Freezing one spin at a time: a lower bound for a six-site cluster with 10 bonds in the Hubbard model

The six sites have one orbital each, and the 10 bonds are 1–2–3–4–5–6, 1–3, 1–4, 2–5, 2–6 and 4–6. The Hamiltonian is H = −Σ tᵢⱼhᵢⱼ + U Σ nᵢ↑nᵢ↓, where hᵢⱼ = Σσ (c†ᵢσ cⱼσ + h.c.) hops along a bond. The hopping tᵢⱼ is 0.3 on 1–2, 1–4, 2–3, 2–5, 2–6, 3–4, 4–5 and 4–6, and 1 on the other bonds, with U = 1.

We bound E₀, the lowest energy of this finite lattice model with four electrons, from below using only 6×6 matrices.

Bounds are rounded outwards (lower ones down, upper ones up, after a tiny safety margin that can shift even round values), unless marked “about”. Gaps and percentages come from the printed numbers.

The one-electron levels are −1.485, −1, 0, 0.485 and 1 (twice), so four free electrons close a shell below a gap of 1.000. Minimizing the one-body part and the interaction separately gives about −4.970. From above, the best determinant found gives −4.1879 and a numerical eigenvector of spin 0 over 225 determinants gives E₀ ≤ −4.2818, a correlation energy of 0.0939.

Every multiplet has a state with two electrons of each spin. Write H = H↑ + H↓, where H↑ has the up spins' one-body terms and half of the interaction. The down electrons don't move in H↑ (a Falicov–Kimball model), so its minimum is found by freezing them on two sites, raising those by 0.5, and filling the lowest two levels. H↓ has the same minimum. There are 15 patterns, in 4 symmetry classes, and all were bounded in interval arithmetic in <0.01 s. A bond is cut if just one of its ends holds a frozen electron.

frozen on | equivalent patterns | bonds cut | moving electrons there | energy ≥
{2, 4} | 1 | 8 | 0.17 | −2.3825
{1, 2} | 8 | 5 | 0.42 | −2.2412
{1, 5} | 4 | 6 | 0.67 | −2.1007
{1, 3} | 2 | 4 | 0.78 | −2.0671

With {2, 4} frozen, the filled levels are −1.382 and −1, and the next is 0.500. No pattern cuts more than its eight bonds. Before rounding, the filled levels add up to the table's first energy, so E₀ ≥ 2×(−2.3825) = −4.7650. That closes 30% of the distance from −4.970 to the upper bound and leaves 515% of the correlation energy.

Nothing yet makes the frozen and the moving electrons share one density, as the two spins do at Sᶻ = 0 in any multiplet. Adding Σ wᵢ(nᵢ↑ − nᵢ↓) to H↑ and subtracting it from H↓ leaves H unchanged, and keeps the halves mirror images. A moving electron now pays wᵢ and a frozen one −wᵢ. The table gives mean densities per spin and site for the pattern above, each rounded on its own, and tuned values of w, with w₁ = 0.

equivalent sites | frozen | moving | trial state | w
1, 3, 5, 6 | 0 | 0.46 | 0.42 | 0
2, 4 | 1 | 0.08 | 0.15 | −0.13

lowest patterns now | bonds cut | filled levels' sum ≥ | Σw over the pattern | energy ≥
{2, 4} | 8 | −2.4056 | −0.26 | −2.1456
{1, 2} | 5 | −2.2733 | −0.13 | −2.1433
{1, 5} | 6 | −2.1404 | 0 | −2.1404
{1, 3} | 4 | −2.1104 | 0 | −2.1104

So E₀ ≥ 2×(−2.1456) = −4.2912, and the gap shrinks by 98%, to 10% of the correlation energy. For other U and electron numbers N the same steps give:

U | N | a lowest pattern at w = 0 | bonds cut | E₀ ≥ | with tuned w | E₀ ≤ (determinant)
−4 | 4 | {1, 5} | 6 | −10.127 | −9.998 | −9.270
0.5 | 4 | {2, 4} | 8 | −4.858 | −4.607 | −4.574
2 | 4 | {2, 4} | 8 | −4.623 | −3.791 | −3.435
4 | 4 | {2, 4} | 8 | −4.447 | −3.345 | −2.648
8 | 4 | {2, 4} | 8 | −4.281 | −3.255 | −2.306
16 | 4 | {2, 4} | 8 | −4.159 | −3.186 | −2.144
1 | 2 | {2} | 4 | −2.874 | −2.848 | −2.798
1 | 6 | {1, 2, 5} | 6 | −3.744 | −3.678 | −3.503
1 | 8 | {1, 3, 5, 6} | 8 | −2.001 | −1.201 | −1.001
1 | 10 | {1, 2, 3, 4, 5} | 3 | 1.999 | 1.999 | 2.001